Quenched free energy of dimers bound cooperatively to a disordered chain

Dimers cover pairs of neighbouring sites of an infinite chain without overlapping. A step adds a site, with weight v if it is empty or u if a dimer starts there, times x if that dimer touches the one before. Steps are independently of type A with (u, v) = (1, 4) or B with (u, v) = (4, 1), with probabilities 4/5 and 1/5, and x = 2 throughout. Bound γ = lim ⟨ln Z⟩/N = −βf per step.

Bounds are rounded outwards (lower ones down, upper ones up), and the gaps between them come from the printed numbers.

The state is the last site: empty, a dimer's start or its end. From the old state (row) to the new (column), the transfer matrices are A = [4 1 0; 0 0 1; 4 2 0] and B = [1 4 0; 0 0 1; 1 8 0].

By Jensen, averaging Z itself bounds γ from above: (4/5)A + (1/5)B = [17 8 0; 0 0 5; 17 16 0]/5 has the characteristic polynomial 25λ³ − 85λ² − 80λ + 136 and top eigenvalue 3.8638, so γ ≤ 1.3517. Multiplying each type's matrix by some c > 0 only adds ⟨ln c⟩ to γ, but can improve this annealed bound (Morita). Annealing shifts the types' frequencies to 0.873 and 0.127, and c = (3, 5) counters that. It gives [53 32 0; 0 0 17; 53 64 0]/5, with eigenvalue 12.6011, and subtracting (4/5) ln 3 + (1/5) ln 5 leaves γ ≤ 1.3331. Such weights on runs of 2, 3 and 4 steps give 1.33179, 1.331621 and 1.3316087. From below, ln Z is convex in the entries' logarithms, so each entry may be replaced by its geometric mean: [3.0314 1.3195 0; 0 0 1; 3.0314 2.6390 0] has eigenvalue 3.4600, and γ ≥ 1.2412.

End the product of matrices with the column e = (4, 1, 4), which doesn't change γ. A step M after the k steps W multiplies Z by a weighted mean of the ratios of WMe's components to We's, whatever came earlier. So the mean logarithms of the least and greatest ratio bound γ.
k = 0: Ae = (17, 4, 18): 4 to 9/2; Be = (8, 4, 12): 2 to 4. So (4/5) ln 4 + (1/5) ln 2 ≤ γ ≤ (4/5) ln(9/2) + (1/5) ln 4, or 1.247 ≤ γ ≤ 1.481.
k = 1: AAe = (72, 18, 76): 38/9 to 9/2; ABe = (36, 12, 40): 36/17 to 3; BAe = (33, 18, 49): 49/12 to 9/2; BBe = (24, 12, 40): 3 to 10/3. So (16/25) ln(38/9) + (4/25) ln(36/17) + (4/25) ln(49/12) + (1/25) ln 3 ≤ γ ≤ (4/5) ln(9/2) + (4/25) ln 3 + (1/25) ln(10/3), or 1.310 ≤ γ ≤ 1.428.
k = 2: AAAe = (306, 76, 324): 38/9 to 81/19; AABe = (156, 40, 168): 13/6 to 20/9; ABAe = (150, 49, 168): 49/12 to 21/5; ABBe = (108, 40, 120): 3 to 10/3; BAAe = (144, 76, 216): 38/9 to 216/49; BABe = (84, 40, 132): 20/9 to 132/49; BBAe = (105, 49, 177): 49/12 to 177/40; BBBe = (72, 40, 120): 3 to 10/3. So 1.315 ≤ γ ≤ 1.346.
k = 3: AAAAe = (1300, 324, 1376): 344/81 to 81/19; AAABe = (664, 168, 704): 332/153 to 42/19; AABAe = (649, 168, 698): 349/84 to 21/5; AABBe = (472, 120, 512): 3 to 64/21; ABAAe = (652, 216, 728): 13/3 to 216/49; ABABe = (376, 132, 416): 52/21 to 132/49; ABBAe = (469, 177, 518): 259/60 to 177/40; ABBBe = (328, 120, 368): 3 to 46/15; BAAAe = (610, 324, 914): 457/108 to 81/19; BAABe = (316, 168, 476): 79/36 to 42/19; BABAe = (346, 168, 542): 271/66 to 21/5; BABBe = (268, 120, 428): 3 to 107/33; BBAAe = (448, 216, 752): 752/177 to 216/49; BBABe = (244, 132, 404): 404/177 to 132/49; BBBAe = (301, 177, 497): 497/120 to 177/40; BBBBe = (232, 120, 392): 3 to 49/15. So 1.327 ≤ γ ≤ 1.342.

Gaps are relative to the plain annealed bound's excess over the last row's midpoint, 0.0201.
k | sequences | γ ≥ | γ ≤ | gap | time
3 | 16 | 1.327 | 1.342 | 75% | <0.01 s
4 | 32 | 1.3284 | 1.3336 | 26% | <0.01 s
5 | 64 | 1.3309 | 1.3331 | 11% | <0.01 s
6 | 128 | 1.33105 | 1.33190 | 4.2% | <0.01 s
7 | 256 | 1.33149 | 1.33184 | 1.7% | <0.01 s
8 | 512 | 1.33151 | 1.33166 | 0.75% | <0.01 s
10 | 2,048 | 1.331589 | 1.331613 | 0.12% | <0.01 s
12 | 8,192 | 1.3316022 | 1.3316060 | 0.019% | 0.05 s
14 | 32,768 | 1.33160428 | 1.33160488 | 0.0030% | 0.1 s

The periodic chain AABAA = [624 228 25; 160 56 8; 672 248 26] grows at 1.3130 per step, below γ. Long pure stretches, with eigenvalues 4.2491 and 3.1413, give 1.3863, above γ.